Sums of squares for the bond-alternating XXZ chain

Each cell n ∈ ℤ has two spins ½, with Pauli matrices (Xₙ, Yₙ, Zₙ) and (X′ₙ, Y′ₙ, Z′ₙ), and

H = Σₙ [XₙX′ₙ + YₙY′ₙ + ZₙZ′ₙ + X′ₙXₙ₊₁ + Y′ₙYₙ₊₁ − 2 Z′ₙZₙ₊₁].

Bound the ground-state energy per cell, e, by writing H as a constant plus squares.

Bounds are rounded outwards (lower ones down, upper ones up). Gaps come from the printed numbers.

Term by term, e ≥ −7. Anticommuting terms do better: (Z₁Z′₁ + X′₁X₂)² = 2, (Y₁Y′₁ − 2Z′₁Z₂)² = 5 and (X₁X′₁ + Y′₁Y₂)² = 2, so e ≥ −√2 − √5 − √2 ≥ −5.065.

A square A†A has a nonnegative mean, and a Pauli string's lies in [−1, 1]. Write ≃ for equality once summed over translates.
A = 2 + Y₁Y′₁ + X′₁X₂ − 2Z′₁Z₂ has A†A = 10 + 4Y₁Y′₁ + 4X′₁X₂ + 4Y′₁Y₂ − 8Z′₁Z₂.
The summand of H is then ≃ 0.25 A†A − 2.5 + X₁X′₁ + Z₁Z′₁, so e ≥ −2.5 − 1 − 1 = −4.5.

A better choice:
B = 7 + 12X₁X′₁ − 7Y₁Y′₁ + 3Y′₁Y₂ − 5Z′₁Z₂ has B†B = 276 + 168X₁X′₁ − 98Y₁Y′₁ + 168Z₁Z′₁ + 30X′₁X₂ + 42Y′₁Y₂ − 70Z′₁Z₂ − 42Y₁Y₂.
C = 12 + 8Y₁Y′₁ + 3X′₁X₂ + 2Y′₁Y₂ − 8Z′₁Z₂ has C†C = 285 + 192Y₁Y′₁ + 104X′₁X₂ + 96Y′₁Y₂ − 204Z′₁Z₂ + 32Y₁Y₂.
The summand of H is then ≃ 0.00592 B†B + 0.00777 C†C − 3.84837 + 0.00544 X₁X′₁ + 0.08832 Y₁Y′₁ + 0.00544 Z₁Z′₁ + 0.01432 X′₁X₂ + 0.00544 Y′₁Y₂ − 0.00052 Z′₁Z₂, so e ≥ −3.96785, after subtracting the sizes of the leftover strings.

Matrix-product states of bond dimension χ give e ≤ −3.539 (χ = 2), −3.626 (χ = 4), −3.628 (χ = 8) and −3.629 (χ = 16 to 32). From its unrounded means, the best has ⟨B†B⟩ = 14.8 and ⟨C†C⟩ = 26.74. With their weights these contribute 0.088 + 0.208 = 0.296 to its excess of about 0.339 over −3.96785, and the leftover strings the rest. The best product state found has −3.000, which puts the correlation energy at about 0.629. Gaps to −3.629 below are fractions of that.

A semidefinite program finds the best squares built from all strings, of limited length, in a window of sites (ordered 1, 1′, 2, …), with leftover terms of H bounded by their size:

most factors | most sites spanned | window | strings | e ≥ | gap | time
1 | 1 | 4 | 13 | −7 | 536% | 0.01 s
1 | 1 | 12 | 37 | −7 | 536% | 0.01 s
2 | 2 | 4 | 40 | −3.922 | 47% | 0.01 s
2 | 2 | 10 | 112 | −3.724 | 15% | 0.05 s
2 | 3 | 6 | 100 | −3.764 | 21% | 0.04 s
3 | 3 | 4 | 112 | −3.922 | 47% | 0.03 s
3 | 3 | 6 | 208 | −3.737 | 17% | 0.1 s
2 | 3 | 10 | 184 | −3.706 | 12% | 0.3 s
3 | 3 | 8 | 304 | −3.684 | 8.7% | 1 s
3 | 4 | 6 | 397 | −3.737 | 17% | 0.5 s
4 | 4 | 6 | 640 | −3.737 | 17% | 2 s

So −3.684 ≤ e ≤ −3.629. The lower bound comes from the row (3, 3, 8), by a separate certificate that is not printed. The row (2, 2, 10) falls from −3.724 to −3.820 when the squares may not use Z′ₙ anywhere, −3.820 without Zₙ, −3.732 without XₙY′ₙ, −3.732 without YₙX′ₙ, −3.727 without X′ₙ, −3.727 without Yₙ, −3.727 without Y′ₙ and −3.727 without Xₙ. Other strings, which it uses no more than these, were not tested.

uncertified mean | best row's optimum | trial state
XₙX′ₙ | −0.702 | −0.733
YₙY′ₙ | −0.702 | −0.733
ZₙZ′ₙ | −0.971 | −0.964
X′ₙXₙ₊₁ | −0.078 | −0.093
Y′ₙYₙ₊₁ | −0.078 | −0.093
Z′ₙZₙ₊₁ | 0.576 | 0.507
YₙYₙ₊₁ | 0.132 | 0.139